Testing the harmonic approximation for a rounded linear potential in five dimensions

(a) A particle in five dimensions has H = −∇² + V with V = √(1 + r²) − 2/√(1 + r²) (ħ²/2m = 1). E₀ is its lowest energy with angular momentum ℓ = 3. Let C be the estimate of E₀ from the harmonic approximation at the minimum of V. Prove or refute the claim E₀ ≥ C.
(b) As in (a), with V = 4√(1 + r²) − 2/√(1 + r²).
(c) As in (a), with V = 9√(1 + r²) − 2/√(1 + r²).

Bounds are rounded outwards (lower ones down, upper ones up), and in the proof C is rounded towards E₀. Gaps and percentages come from the rounded numbers as printed.

(a) Writing ψ = r³Yf(r), with Y a spherical harmonic, makes f a radial function in 11 dimensions, with ∇²f = f″ + 10f′/r and weight r¹⁰. Put y = 1/√(1 + r²) ∈ (0, 1], so that y′ = −ry³, r² = 1/y² − 1 and V = 1/y − 2y.

V is least at r = 0, where V ≈ −1 + (3/2)r², an 11-dimensional oscillator. So C = −1 + 11√(3/2) = 11√6/2 − 1 > 12.47.

Take f = φ = y^(13/2), so that f′/φ = −13ry²/2. Averaging over the normalized φ², ⟨yⁿ⁺²⟩/⟨yⁿ⟩ = (n + 2)/(n + 13) and ⟨y⟩ = 231π/2048 (a ratio of beta functions), so ⟨1/y⟩ = 693π/512, ⟨y⟩ = 231π/2048, ⟨y²⟩ = 2/13 and ⟨y⁴⟩ = 8/195. Then
  kinetic = ⟨169y²/4 − 169y⁴/4⟩ = 13/2 − 26/15 = 143/30
  potential = ⟨1/y − 2y⟩ = 693π/512 − 231π/1024 = 1155π/1024
and E₀ ≤ 143/30 + 1155π/1024 < 8.32. That is less than C, so the claim is false.

A valid lower bound. For real W(r), integrating ‖f′ + Wf‖² by parts gives H = A†A + U, with A = d/dr + W and U = V + div W − W², where div W = W′ + 10W/r. As A†A ≥ 0, E₀ ≥ inf U, and a number lies under U if the difference can be written with no negative term. With W = ary, U = 1/y − a² + (10a − 2)y + a²y² + ay³, and inf U is largest near a = 1.45. For W = 3ry/2,
  div W = 15y + 3y³/2 and W² = 9/4 − 9y²/4
  U = 1/y − 9/4 + 13y + 9y²/4 + 3y³/2
  y(U − 41/8) = 1 − 59y/8 + 13y² + 9y³/4 + 3y⁴/2 = (y − 1/4)²(111/10 + 3y + 3y²/2) + (529/160)(y − 7/23)² ≥ 0
so E₀ ≥ 41/8 > 5.12.

So 5.12 ≤ E₀ ≤ 8.32, a gap of 50% of the height above the bottom of the well (6.40). Numerically (uncertified) E₀ ≈ 5.398. On the same scale the lower bound misses it by 4.3%, and the upper by 46%. C ≈ 12.472 lies above the numerical E₀ by 111% of that scale.

(b) Put y = 1/√(1 + r²) ∈ (0, 1], so that y′ = −ry³, r² = 1/y² − 1 and V = 4/y − 2y.

V is least at r = 0, where V ≈ 2 + 3r², an 11-dimensional oscillator. So C = 2 + 11√3 > 21.05.

Take f = φ = y⁷, so that f′/φ = −7ry². Averaging over the normalized φ², ⟨yⁿ⁺²⟩/⟨yⁿ⟩ = (n + 3)/(n + 14) and ⟨y⟩ = 4096/(3003π) (a ratio of beta functions), so ⟨1/y⟩ = 2048/(231π), ⟨y⟩ = 4096/(3003π), ⟨y²⟩ = 3/14 and ⟨y⁴⟩ = 15/224. Then
  kinetic = ⟨49y² − 49y⁴⟩ = 21/2 − 105/32 = 231/32
  potential = ⟨4/y − 2y⟩ = 8192/(231π) − 8192/(3003π) = 32768/(1001π)
and E₀ ≤ 231/32 + 32768/(1001π) < 17.64. That is less than C, so the claim is false.

A valid lower bound. With W = r(ay + by²), U = 4/y − a² + (−2ab + 10a − 2)y + (a² − b² + 9b)y² + (2ab + a)y³ + (b² + 2b)y⁴, and inf U is largest near a = 3.09 and b = −1.97. For W = r(3y − 5y²/3),
  div W = 30y − 15y² + 3y³ − 10y⁴/3 and W² = 9 − 10y − 56y²/9 + 10y³ − 25y⁴/9
  U = 4/y − 9 + 38y − 79y²/9 − 7y³ − 5y⁴/9
  y(U − 57/4) = 4 − 93y/4 + 38y² − 79y³/9 − 7y⁴ − 5y⁵/9 = (y − 3/8)²[(1 − y)(1423/64 + 287y/36 + 5y²/9) + 2347/384] + 113/8192 + 63y/4096 ≥ 0
so E₀ ≥ 57/4 = 14.25.

So 14.25 ≤ E₀ ≤ 17.64, a gap of 27% of the height above the bottom of the well (12.6). Numerically (uncertified) E₀ ≈ 14.639. On the same scale the lower bound misses it by 3.1%, and the upper by 24%. C ≈ 21.053 lies above the numerical E₀ by 51% of that scale.

(c) Put y = 1/√(1 + r²) ∈ (0, 1], so that y′ = −ry³, r² = 1/y² − 1 and V = 9/y − 2y.

V is least at r = 0, where V ≈ 7 + (11/2)r², an 11-dimensional oscillator. So C = 7 + 11√(11/2) = 7 + 11√22/2 > 32.7.

Take f = φ = y^(15/2), so that f′/φ = −15ry²/2. Averaging over the normalized φ², ⟨yⁿ⁺²⟩/⟨yⁿ⟩ = (n + 4)/(n + 15) and ⟨y⟩ = 1287π/8192 (a ratio of beta functions), so ⟨1/y⟩ = 3003π/4096, ⟨y⟩ = 1287π/8192, ⟨y²⟩ = 4/15 and ⟨y⁴⟩ = 8/85. Then
  kinetic = ⟨225y²/4 − 225y⁴/4⟩ = 15 − 90/17 = 165/17
  potential = ⟨9/y − 2y⟩ = 27027π/4096 − 1287π/4096 = 6435π/1024
and E₀ ≤ 165/17 + 6435π/1024 < 29.5. That is less than C, so the claim is false.

A valid lower bound. With W = ary, U = 9/y − a² + (10a − 2)y + a²y² + ay³, and inf U is largest near a = 3.11. For W = 3ry,
  div W = 30y + 3y³ and W² = 9 − 9y²
  U = 9/y − 9 + 28y + 9y² + 3y³
  y(U − 51/2) = 9 − 69y/2 + 28y² + 9y³ + 3y⁴ = (y − 1/2)²(27 + 12y + 3y²) + (49/4)(y − 3/7)² ≥ 0
so E₀ ≥ 51/2 = 25.5.

So 25.5 ≤ E₀ ≤ 29.5, a gap of 21% of the height above the bottom of the well (19.4). Numerically (uncertified) E₀ ≈ 26.44. On the same scale the lower bound misses it by 4.8%, and the upper by 16%. C ≈ 32.80 lies above the numerical E₀ by 33% of that scale.